Weighted clusters for the spin-1/2 Heisenberg model on a 1/2-depleted face-centred cubic lattice, J = (−1, 0.2, 0.4)

Spins 1/2 sit on an infinite face-centred cubic lattice with 1/2 of its sites removed. Its 3D cell has four sites (A1 to A4), and A3(0,0,1) is A3 shifted by (0,0,1) cells. Each cell's twelve bonds form three symmetry classes:
class 1, J₁ = −1: A1–A3(0,0,1), A2–A4(0,−1,0) (making dimers)
class 2, J₂ = 0.2: A1–A3, A2–A4 (making dimers)
class 3, J₃ = 0.4: A1–A2, A1–A2(1,0,0), A1–A4, A1–A4(1,0,0), A2–A3, A2–A3(−1,0,0), A3–A4, A3–A4(1,0,0) (making one-dimensional strands)
H = Σ J Sᵢ·Sⱼ counts each bond once, with ħ = 1. Bound the ground-state energy per site, e.

Bounds are rounded outwards (lower ones down, upper ones up), and a tiny safety margin can shift even round values. Unless stated otherwise, gaps and percentages come from the printed numbers.

Let c₁, c₂, c₃ be the means of ⟨S·S⟩ over each class. Then e = −0.5 c₁ + 0.1 c₂ + 0.8 c₃. Adding angular momenta shows −c₁ ≥ −1/4 on a bond, 4c₃ ≥ −3/2 on a four-arm star (A1, A2, A4, A2(1,0,0), A4(1,0,0)) and c₂ + 2c₃ ≥ −3/4 on a triangle (A1, A2, A4). Multiplying by 0.5, 0.15 and 0.1 and summing gives e ≥ −0.4250.

Any state bounds e from above. These repeat a unit along the given cell vectors, perhaps with commuting or disjoint gates on top, so that interval arithmetic can evaluate them on the infinite lattice.
optimized unit | repeated by | e ≤
four unentangled spins | (1,0,0) (0,1,0) (0,0,1) | −0.3 + 10⁻⁶
four spins with 12 commuting gates exp(−iθSᶻSᶻ), one a bond, in local axes | (1,0,0) (0,1,0) (0,0,1) | −0.3343
one 16-site cluster | (2,0,1) (2,0,−1) (0,1,0) | −0.3324
one 16-site cluster joined by four 4-site gates | (2,0,1) (2,0,−1) (0,1,0) | −0.3377

For Anderson's cluster bound, spread one cell's total couplings, −2 for c₁, 0.4 for c₂ and 3.2 for c₃, over the matching terms in a cluster, to make an operator W. Averaged over its symmetry copies, ⟨W⟩ = 4e in the ground state, so e ≥ λ/4 for its lowest eigenvalue λ. The weights can be tuned, and other terms added with weights that cancel over equivalent places, since neither changes that average. These are six of 49 clusters tried with tuned weights, each the best trade-off of bound and simplicity in its size range, except IV, picked as a weaker contrast:
I, A1 with five of its six neighbours: A1, A3(0,0,1), A2, A4, A2(1,0,0), A4(1,0,0)
II, A1 with five of its six neighbours and one further site: A1, A3(0,0,1), A1(0,0,1), A2, A4, A2(1,0,0), A4(1,0,0)
III, a class-1 bond with eight of its ten neighbours: A1, A3(0,0,1), A2, A4, A2(1,0,0), A2(0,0,1), A4(1,0,0), A4(0,0,1), A2(1,0,1), A4(1,0,1)
IV, a hexagon with six of its 16 neighbours: A1, A2, A1(−1,0,0), A3(−1,0,1), A2(0,0,1), A3(0,0,1), A4, A4(0,0,1), A3, A1(0,0,1), A3(−1,0,0), A1(−1,0,1)
V, A1 with its six neighbours and six further sites: A1, A3, A3(0,0,1), A1(0,0,−1), A1(0,0,1), A2, A4, A2(1,0,0), A4(1,0,0), A1(1,0,0), A1(−1,0,0), A3(1,0,0), A3(−1,0,0)
VI, a class-2 bond with its six neighbours and six further sites: A1, A3, A1(0,0,−1), A3(0,0,1), A1(0,0,1), A3(0,0,−1), A2, A4, A2(1,0,0), A4(1,0,0), A1(1,0,0), A1(−1,0,0), A3(1,0,0), A3(−1,0,0)

The table has certified lower bounds on e, with the number of free weights in brackets. The gap is from a row's best bound to the best trial state's energy, relative to that energy's magnitude, 0.3377.
cluster | sites | bonds by class | equal weights | tuned weights | added pair terms | added four-site terms | gap | seconds
I | 6 | 1+2+4 | −0.4001 | none free | none free | none free | 18% | <0.1
II | 7 | 1+3+4 | −0.4147 | −0.4001 (1) | none free | none free | 18% | <0.1
III | 10 | 1+4+8 | −0.3679 | none free | none free | none free | 8.9% | 0.3
IV | 12 | 2+6+16 | −0.3824 | −0.3776 (2) | −0.3776 (3) | −0.3775 (8) | 12% | 0.7
V | 13 | 2+6+16 | −0.3887 | −0.3663 (7) | −0.3640 (19) | not run | 7.8% | 1
VI | 14 | 2+7+16 | −0.3965 | −0.3654 (4) | −0.3625 (8) | not run | 7.3% | 2
On VI, tuned weights close 53% of the gap from −0.3965 and added pair terms 4.9%. The 10 sites of III beat the 12 of IV by 0.0096.

Number the sites of VI from 1 to 14. Each row's terms share its weight evenly.
for | terms | equal weight | mean in a ground state of that W | tuned weight
c₁ | 1–4, 2–3 | −2 | 0.240 | −2
c₂ | 1–2 | 2/35 | 0.241 | 0.6
c₂ | 3–6, 4–5 | 4/35 | −0.462 | −0.8
c₂ | 7–8, 9–10 | 4/35 | 0.250 | 0.4
c₂ | 11–13, 12–14 | 4/35 | 0.250 | 0.2
c₃ | 1–7, 1–8, 1–9, 1–10, 2–7, 2–8, 2–9, 2–10 | 1.6 | −0.292 | 2.3
c₃ | 7–12, 7–14, 8–12, 8–14, 9–11, 9–13, 10–11, 10–13 | 1.6 | −0.410 | 0.9
Equal weights let c₃ be −0.410 on 7–12 but −0.292 on the equivalent 1–7. Tuning gives these two terms the weights 0.11 and 0.29, and both means become −0.339 in a mixture of the tuned W's lowest states. For total Sᶻ = 1, 2, 3, 4, 5, W's lowest levels are −1.4617, −1.4617, −1.4617, −1.2078, −0.8699, and no other sector goes below the least of them. With these rounded weights, interval Cholesky factorization proves W ≥ −1.4617, so e ≥ −0.3655. The table's −0.3654 comes from a separate certificate, with the weights tuned to seven decimals.

That optimum still tells apart operators that the lattice makes equivalent. Added terms equalize the sets (a), (b) and (c) in turn, each the best of up to four tried, using three of the four further free weights.
set | added terms | mean just before its turn | weight
(a) | S·S on 1–3, 2–4 | 0.230 | 0.623
(a) | S·S on 1–5, 2–6 | 0.210 | −0.623
(b) | S·S on 1–13, 1–14, 2–11, 2–12 | 0.231 | 0.321
(b) | S·S on 7–10, 8–9 | 0.226 | −0.321
(c) | S·S on 1–11, 1–12, 2–13, 2–14 | 0.233 | 0.321
(c) | S·S on 7–9, 8–10 | 0.226 | −0.321
The seven earlier weights are now −2, −0.682, 0.109, 0.807, 0.166, 2.051, 1.149. With this rounding, W ≥ −1.4500, so e ≥ −0.3625, a gain of 0.003. With unrounded weights, the three steps bring 78.5%, 5.4% and 16.1% of the gain.

So −0.3625 ≤ e ≤ −0.3377, which is 0.0377 to 0.0625 below the unentangled state's −0.3. Diagonalizing 20 sites with periods (2,0,−1) (1,−1,1) (0,1,1) gives an uncertified −0.3596.
uncertified mean | optimum of cluster VI | best trial state | difference × coefficient in e
c₁ | 0.2352 | 0.2151 | 0.0101
c₂ | 0.2436 | 0.2495 | 0.0006
c₃ | −0.3366 | −0.3189 | 0.0142
The last column adds up to 0.0249, which differs from cluster VI's gap of 0.0248 owing to rounding.

Retuning cluster V, without added terms, at other values of J₂ gives these bounds, beside its uncertified means:
J₂ | e ≥ | c₁ | c₂ | c₃
−0.4 | −0.4406 | 0.24 | 0.25 | −0.34
−0.2 | −0.4158 | 0.24 | 0.25 | −0.34
0 | −0.3910 | 0.24 | 0.25 | −0.34
0.4 | −0.3419 | 0.24 | 0.24 | −0.34
0.6 | −0.3188 | 0.24 | 0.20 | −0.32
1 | −0.4180 | 0.16 | −0.67 | −0.01
Used as a trial state at another J₂, the original ground state has energy e + (0.5 c₂)(J₂ − 0.2), which can't be below that row's bound. Since e ≤ −0.3377, J₂ = 0.6 gives c₂ ≥ (−0.3188 + 0.3377)/0.2 ≥ 0.094.